Cutting m-xylylene into fragments: lower bounds in the extended Hubbard model

The molecule is C₈H₈, with the SMILES [CH2]c1cccc([CH2])c1. Its eight carbons, numbered in that order, have one π orbital each, and the eight bonds are 1–2–…–7, 2–8 and 6–8. The Hamiltonian is H = −t Σ hᵢⱼ + U Σ nᵢ↑nᵢ↓ + V Σ (nᵢ − 1)(nⱼ − 1), where hᵢⱼ = Σσ (c†ᵢσ cⱼσ + h.c.) hops along a bond. Here t = 1, U = 3 and V = 0.5 on the bonds, so energies are in units of t.

We bound E₀, the lowest energy of this finite lattice model with eight π electrons, using interacting pieces of at most six atoms.

Bounds are rounded outwards (lower ones down, upper ones up). Gaps and percentages come from the printed numbers.

From above, the best determinant found, with Sᶻ = 1, gives −5.231 and a Lanczos vector of spin 1 over 4900 determinants gives E₀ ≤ −5.736, with a hopping energy of −8.53. For a lower bound, put xᵢ = nᵢ − 1 and qᵢ = xᵢ²/2. Since Σxᵢ = 0, the on-site terms equal 3Σqᵢ. If H is cut into pieces, E₀ is at least the sum of their lowest eigenvalues, each taken over all electron numbers N and spins S (Anderson's bound).

Start with the hexagons with linking pieces. A linking piece is a bond that those rings miss, with its neighbours if that makes at most six. Each term is shared equally among those of the three pieces that contain it. Like pieces share a row.

piece | how many | N, S | energy ≥
−h₁₂ − (1/2)(h₂₃ + h₂₈) + 3q₁ + (3/2)(q₂ + q₃) + q₈ + (1/2)x₁x₂ + (1/4)(x₂x₃ + x₂x₈) | 2 | 4, 1 | −1.633
−(1/2)(h₂₃ + h₂₈ + h₅₆ + h₆₈) − (h₃₄ + h₄₅) + (3/2)(q₂ + q₃ + q₅ + q₆) + 3q₄ + q₈ + (1/4)(x₂x₃ + x₂x₈ + x₅x₆ + x₆x₈) + (1/2)(x₃x₄ + x₄x₅) | 1 | 6, 0 | −3.600

So E₀ ≥ −2×1.633 − 3.600 = −6.866. The pieces' ground states disagree: ⟨h₂₈⟩ is 0.76 in {1, 2, 3, 8} but 1.30 in {2, 3, 4, 5, 6, 8} (the symmetry-averaged trial state has 1.04), and ⟨q₃⟩ is 0.040 in {1, 2, 3, 8} but 0.183 in {2, 3, 4, 5, 6, 8} (the trial state has 0.145). Moving a little of a term to the piece where it contributes the higher energy raises the sum.

The next table tunes the shares, then adds a free-electron piece that spans the whole graph (its minimum is −Σ|one-electron levels|), and then lets overlapping pieces trade terms Sᵢ·Sⱼ, xᵢxⱼ and longer hops that cancel in the sum. A piece that lies inside a larger one is dropped.

pieces | how many | atoms in each | equal | tuned | free piece | trades | gap/hopping energy | seconds
bonds | 8 | 2 | −12.535 | −12.493 | −8.572 | −8.572 | 33% | 0.3
stars (an atom and its neighbours) | 6 | 3–4 | −7.501 | −6.524 | −6.524 | −6.430 | 8.1% | 0.4
connected triples | 10 | 3 | −8.209 | −7.521 | −7.187 | −7.147 | 17% | 0.4
hexagons with linking pieces | 3 | 4–6 | −6.866 | −6.228 | −6.228 | −6.085 | 4.1% | 1.9
connected sets of four | 12 | 4 | −8.149 | −6.381 | −6.381 | −6.177 | 5.2% | 1.1
bonds with all their neighbours | 6 | 4–5 | −7.353 | −6.212 | −6.212 | −6.006 | 3.2% | 1.3

For the bonds with all their neighbours, the three steps remove 71%, 0% and 13% of the equal shares' gap. The bonds with all their neighbours end above the hexagons with linking pieces, although the latter have up to six atoms.

Here is a whole certificate on the bonds with all their neighbours, with the shares from the column “trades” rounded. Copies are images under the symmetry (1↔7, 2↔6, 3↔5). A piece's slack is its mean in the symmetry-averaged trial state less its bound.

piece | copies | N, S | energy ≥ | slack
−0.44h₁₂ − 0.04h₁₄ − 0.38h₂₃ − 0.24h₂₈ − 0.27h₃₄ − 0.05h₄₈ + 1.45q₁ + 1.37q₂ + 1.54q₃ + 0.01q₄ − 0.02q₈ + 0.17x₁x₂ + 0.15x₁x₃ − 0.18x₁x₈ + 0.51x₂x₃ + 0.04x₂x₄ + 0.07x₂x₈ − 0.1x₃x₄ − 0.01x₃x₈ − 0.03S₁·S₂ − 0.13S₁·S₃ + 0.12(S₁·S₈ + S₂·S₄) + 0.05S₂·S₃ + 0.14S₂·S₈ − 0.21S₃·S₄ − 0.06S₃·S₈ | 2 | 4, 1 or 6, 1 | −0.868 | 0.028
−0.47h₁₂ − 0.05(h₁₆ + h₃₆) − 0.3h₂₃ − 0.45h₂₈ − 0.25h₆₈ + 1.55q₁ + 1.64q₂ + 0.01q₆ + 1.52q₈ + 0.33x₁x₂ − 0.15x₁x₃ + 0.18x₁x₈ + 0.07x₂x₃ + 0.49x₂x₈ − 0.01x₃x₆ + 0.01x₃x₈ − 0.06x₆x₈ + 0.03S₁·S₂ + 0.13S₁·S₃ − 0.12S₁·S₈ + 0.14S₂·S₃ + 0.09S₂·S₈ + 0.06S₃·S₈ − 0.23S₆·S₈ | 2 | 5, 1/2 | −0.995 | 0.034
−0.25h₂₃ − 0.08h₂₅ − 0.43h₃₄ − 0.24h₄₅ − 0.02q₂ + 1.54q₃ + 1.49q₄ − 0.08q₅ − 0.08x₂x₃ − 0.04x₂x₄ + 0.01x₂x₅ + 0.44x₃x₄ + 0.16x₄x₅ − 0.19S₂·S₃ − 0.12S₂·S₄ + 0.06S₃·S₄ + 0.15S₄·S₅ | 2 | 3, 1/2 or 5, 1/2 | −0.721 | 0.032
−0.09(h₁₂ + h₆₇) + 0.04(h₁₄ + h₄₇) + 0.05(h₁₆ + h₂₇) − 0.07(h₂₃ + h₅₆) + 0.13(h₂₅ + h₃₆) − 0.06(h₂₈ + h₃₄ + h₄₅ + h₆₈) + 0.1h₄₈ | 1 | free | −0.867 | 0.110

So E₀ ≥ −2×0.868 − 2×0.995 − 2×0.721 − 0.867 = −6.035. The slacks of all copies add up to 0.298, which is this certificate's gap up to rounding, and 37% of that lies in the free piece. The best entry in the table of all the cuts gives −6.006 ≤ E₀ ≤ −5.736.